Spectral gap of a quantum graph with ten vertices and 16 wires

The wires are AC, AD, BF, BI, CF, DG, DH, EJ, GH, GJ, HI of length 1; AB, BE, CE, FI, IJ of length 2. The Hamiltonian is −d²/dx², with ψ continuous and outgoing slopes that add up to zero at each vertex, so λ₁ = 0. Bound the gap λ₂. How far does it rise when two vertices are merged?

Bounds are rounded outwards (lower ones down, upper ones up). Percentages and ratios come from the printed bounds.

No single cut disconnects the graph, so rearrangement compares it with a ring of the same length 21: λ₂ ≥ 4π²/441 ≥ 0.0895.

From above, take ψ linear on each wire, with A = −1, B = −5, C = −7, D = 8, E = −3, F = −7, G = 10, H = 9, I = 1, J = 5.

wire | ℓ | ∫ψ′² | ∫ψ | ∫ψ²
AB | 2 | 8 | −6 | 62/3
AC | 1 | 36 | −4 | 19
AD | 1 | 81 | 7/2 | 19
BE | 2 | 2 | −8 | 98/3
BF | 1 | 4 | −6 | 109/3
BI | 1 | 36 | −2 | 7
CE | 2 | 8 | −10 | 158/3
CF | 1 | 0 | −7 | 49
DG | 1 | 4 | 9 | 244/3
DH | 1 | 1 | 17/2 | 217/3
EJ | 1 | 64 | 1 | 19/3
FI | 2 | 32 | −6 | 86/3
GH | 1 | 1 | 19/2 | 271/3
GJ | 1 | 25 | 15/2 | 175/3
HI | 1 | 64 | 5 | 91/3
IJ | 2 | 8 | 6 | 62/3
all | 21 | 374 | 1 | 1874/3

With its mean removed, λ₂ ≤ 374/(1874/3 − 1²/21) = 7854/13117 ≤ 0.5988.

On all such functions, ∫ψ′² − 0.57∫ψ² has the diagonal (1.74, 1.86, 1.74, 2.43, 1.05, 1.74, 2.43, 2.43, 1.86, 1.74) and the off-diagonals −1.095 for ℓ = 1 and −0.69 for ℓ = 2. Of its pivots 1.74, 1.59, 0.932, 0.922, −1.06, 7.00, 1.88, 0.450, 1.72, 0.428, one is negative, so these functions' gap exceeds 0.57. The rest of a general ψ vanishes at the vertices, adds its energy without a cross term, and costs at least π²/4. By Cauchy–Schwarz, 1/λ₂ ≤ 1/0.57 + 4/π², so λ₂ ≥ 0.4630. Dividing the wires into equal elements, the same two arguments give:

length | nodes | lower | upper | width/upper | time
1 | 15 | 0.542 | 0.575 | 5.7% | 1 ms
1/2 | 36 | 0.5471 | 0.5549 | 1.4% | 2 ms
1/4 | 78 | 0.5482 | 0.5502 | 0.36% | 4 ms
1/8 | 162 | 0.54847 | 0.54896 | 0.089% | 10 ms

On a wire of length ℓ, a solution of energy k² is fixed by its end values, which allows an exact count. The number of levels below k² is Σ⌊kℓ/π⌋ plus the number of negative Gaussian pivots of the vertex matrix with diagonal Σ cot kℓ and off-diagonals −1/sin kℓ.

Here every kℓ is below π, so only the pivots count.

k | pivots, A to J | count
0.74064 | 2.28, 1.92, 1.09, 0.805, −4.95, 5.77, 2.50, 0.468, 1.68, 0.00049 | 1
0.74065 | 2.28, 1.92, 1.09, 0.805, −4.95, 5.76, 2.50, 0.468, 1.68, −2.9×10⁻⁵ | 2

The count alone gives 0.548547 ≤ λ₂ ≤ 0.548563, and its lower bound is 6.1 times the first one.

Merging is one constraint, so the new gap lies between λ₂ and λ₃. The same count gives λ₃ ≤ 0.7164, and is repeated for eight of the 45 pairs, starting where the trial ψ differs most.

merged | trial ψ at its vertices | new λ₂ ≥ | new λ₂ ≤ | change of midpoint
C with G | −7, 10 | 0.71140 | 0.71141 | +30%
D with F | 8, −7 | 0.69299 | 0.69301 | +26%
F with J | −7, 5 | 0.61407 | 0.61408 | +12%
G with I | 10, 1 | 0.60553 | 0.60555 | +10%
A with C | −1, −7 | 0.58449 | 0.58450 | +6.6%
C with E | −7, −3 | 0.55609 | 0.55610 | +1.4%
A with E | −1, −3 | 0.54948 | 0.54949 | +0.17%
D with H | 8, 9 | 0.55029 | 0.55030 | +0.32%

Among these, the largest rise is 30%, for C with G.